A moment bootstrap for the Hubbard model on the triangular tube at n = 1

Spin-½ electrons move on an infinite one-dimensional lattice with sites A, B and C in each cell. Each cell's bonds, with the far end's cell offset in brackets, are of two types:
  α (legs): A–A(1), B–B(1), C–C(1), with t = 1
  β (rungs): A–B, A–C, B–C, with t = 0.7
Each site has four bonds.

  H = −Σ_bonds t T_ij + Σ_sites U d_i,

with T_ij = Σ_σ (c†_iσ c_jσ + h.c.), n_i = n_i↑ + n_i↓ and d_i = n_i↑ n_i↓. Here U = 6. There is n = 1 electron per site, and e is the ground-state energy per site. Which families of operators raise the lower bound on e most?

Bounds on e are rounded outwards (lower ones down, upper ones up). Gaps and percentages come from the rounded bounds.

For any operators O_a, the matrix ⟨O_a† O_b⟩ is positive semidefinite. The expectation values (moments) of a ground state averaged over the symmetries of H obey this. So the least energy of all symmetric moments that do, and that have the given density, is a lower bound, which a sum of squares certifies. Sites are named by position, so B1 is site B of cell 1. The equation of motion
  [c↑(A1), H] = −[c↑(A0) + c↑(A2)] + 6 n↓(A1) c↑(A1) − 0.7 [c↑(B1) + c↑(C1)]
suggests which O to try.

Positive density matrices on single bonds, kept throughout, give e ≥ −2.2162. At that optimum the amplitudes g = ⟨c†_i↑ c_j↑⟩ around a site have Σg² = 4 × 0.4575² ≈ 0.837, above Pauli's limit ⟨n↑⟩(1 − ⟨n↑⟩) = 0.500 × 0.500 ≈ 0.250. Operators are taken from windows: those of radius 0 to 4, counted in bonds, around the site A0 hold 1, 5, 11, 17 and 23 sites. Taking as O every c_i and c†_i in the largest window gives −1.2572. That optimum has Σg² = 2 × 0.207² + 2 × 0.201² ≈ 0.167. The site is empty, spin up, spin down or doubly occupied with probabilities 0.0224, 0.4776, 0.4776 and 0.0224, for which Cauchy–Schwarz allows 0.4776(√0.0224 + √0.0224)² ≈ 0.043, so no state has these moments. Adding b_iσ = (2n_i,−σ − 1)c_iσ gives −0.6915. With windows of radius 0, 1, 2, 3 and 4 this bound is −2.2162, −0.7870, −0.7026, −0.6926 and −0.6915.

Upper bounds come from trial states. Uncorrelated sites, filled at random so as to minimize just the on-site terms, have energy 0. A Hartree–Fock state in a doubled cell (local spins up to 0.43, hardly any net spin) gives e ≤ −0.4232. Matrix-product states of bond dimension 16, 40 and 100 give e ≤ −0.4039, −0.4761 and −0.4927. A gap is the distance from a lower bound to −0.4927, relative to the energy 0.4927 gained over the uncorrelated sites.

Each round now tries every remaining family and keeps the best. One-site operators fill the window of radius 3, and the others that of radius 2, which has 17 bonds. Here a pair i, j is a bond; a triple i, j, k is any three connected sites; l is two bonds from i; ñ_i = n_i − 1; S is the spin. Adjoints and all spin components are included. The 4-site ρ is the density matrix of the sites A0 B0 A1 B1. Trials above a size limit were skipped. Each entry is the rise of the rounded lower bound, in percent of the distance 0.1988 from −0.6915 to the upper bound, and 0 stands for anything under 0.05.
family | new moments at first | round 1 | round 2 | round 3 | round 4 | round 5
{n_i, n_i², S_i, c†_i c_j} | 146 | 0 | 0 | 0 | 0.1 | 0.1
{c_i c_i, c_i c_j} | 58 | 0 | 0 | 0 | 0 | 0
ñ_i c_j | 119 | 9.6 | 0.7 | 0.4 | 0.3 | 0.3
S_i c_j | 156 | 48.3 | kept | kept | kept | kept
c†_i c_j c_j | 120 | 2.0 | 0.4 | 0.2 | 0.3 | 0.3
ñ_i ñ_j | 18 | 0 | 0 | 0 | 0 | 0
{c†_i b_j, b†_i b_j} | 349 | 0 | 0 | 0 | 0 | 0
S_i b_j | 156 | 21.5 | 8.4 | 9.8 | kept | kept
ñ_i ñ_j c_k | 897 | 0 | 0 | not tried | not tried | not tried
c_i c_j c_k | 355 | 0 | 0 | 0 | 0 | 0
S_i c_l | 242 | 20.3 | 8.8 | kept | kept | kept
4-site ρ | 275 | 0 | 0.6 | 0 | 0.3 | kept
Once S_i c_j is in, the gain from 4-site ρ grows from 0% to 0.6%.

In the ladder each row adds to those above it. The last columns are some uncertified means at one optimum. Sums and limits use their unrounded values.
added | moments | largest matrix | seconds for this solve alone | lower bound | gap | d_i | T_ij on α | T_ij on β | S_i·S_j on α | S_i·S_j on β | Σg² | its Cauchy–Schwarz limit
bonds only | 18 | 4 | <0.1 | −2.2162 | 350% | 0.149 | 1.830 | 1.830 | −0.526 | −0.526 | 0.837 | 0.209
c_i | 32 | 23 | <0.1 | −1.2572 | 155% | 0.022 | 0.828 | 0.805 | −0.716 | −0.710 | 0.167 | 0.043
b_i | 60 | 46 | <0.1 | −0.6915 | 40% | 0.065 | 0.760 | 0.457 | −0.501 | −0.406 | 0.098 | 0.113
S_i c_j | 216 | 80 | 0.4 | −0.5955 | 21% | 0.074 | 0.784 | 0.365 | −0.347 | −0.124 | 0.093 | 0.126
S_i c_l | 568 | 122 | 2 | −0.5780 | 17% | 0.074 | 0.789 | 0.330 | −0.341 | −0.093 | 0.091 | 0.126
S_i b_j | 983 | 156 | 8 | −0.5586 | 13% | 0.076 | 0.780 | 0.330 | −0.351 | −0.103 | 0.090 | 0.128
4-site ρ | 1212 | 156 | 9 | −0.5581 | 13% | 0.075 | 0.781 | 0.329 | −0.351 | −0.102 | 0.090 | 0.128
c†_i c_j c_j | 1500 | 190 | 13 | −0.5576 | 13% | 0.075 | 0.780 | 0.328 | −0.351 | −0.102 | 0.090 | 0.128
A spin with four neighbours has Σ_j S_i·S_j ≥ −1.5. In the row 'b_i', a site holds a spin with probability 0.870, which allows −1.305, yet the sum is −1.815. The later rows respect this to 0.01.

From the bound −0.5576 after round 5, leaving out b_i costs 0.1678; c_i costs 0.1669; S_i c_j costs 0.0220; S_i b_j costs 0.0196; S_i c_l costs 0.0184; 4-site ρ costs 0.0005; c†_i c_j c_j costs 0.0005.

The gap 0.0649 of the best bound splits among the terms of H by the difference of their uncertified means:
term | coefficient per site | mean in the bound | in the best trial state | part of the gap
d_i | 6 | 0.0754 | 0.0639 | −0.069
T_ij on α bonds | −1 | 0.7801 | 0.6947 | 0.085
T_ij on β bonds | −0.7 | 0.3283 | 0.2588 | 0.049

Result: −0.5576 ≤ e ≤ −0.4927, a gap of 13%. The best mean-field energy found, −0.4232, is too high by 0.0695 to 0.1344.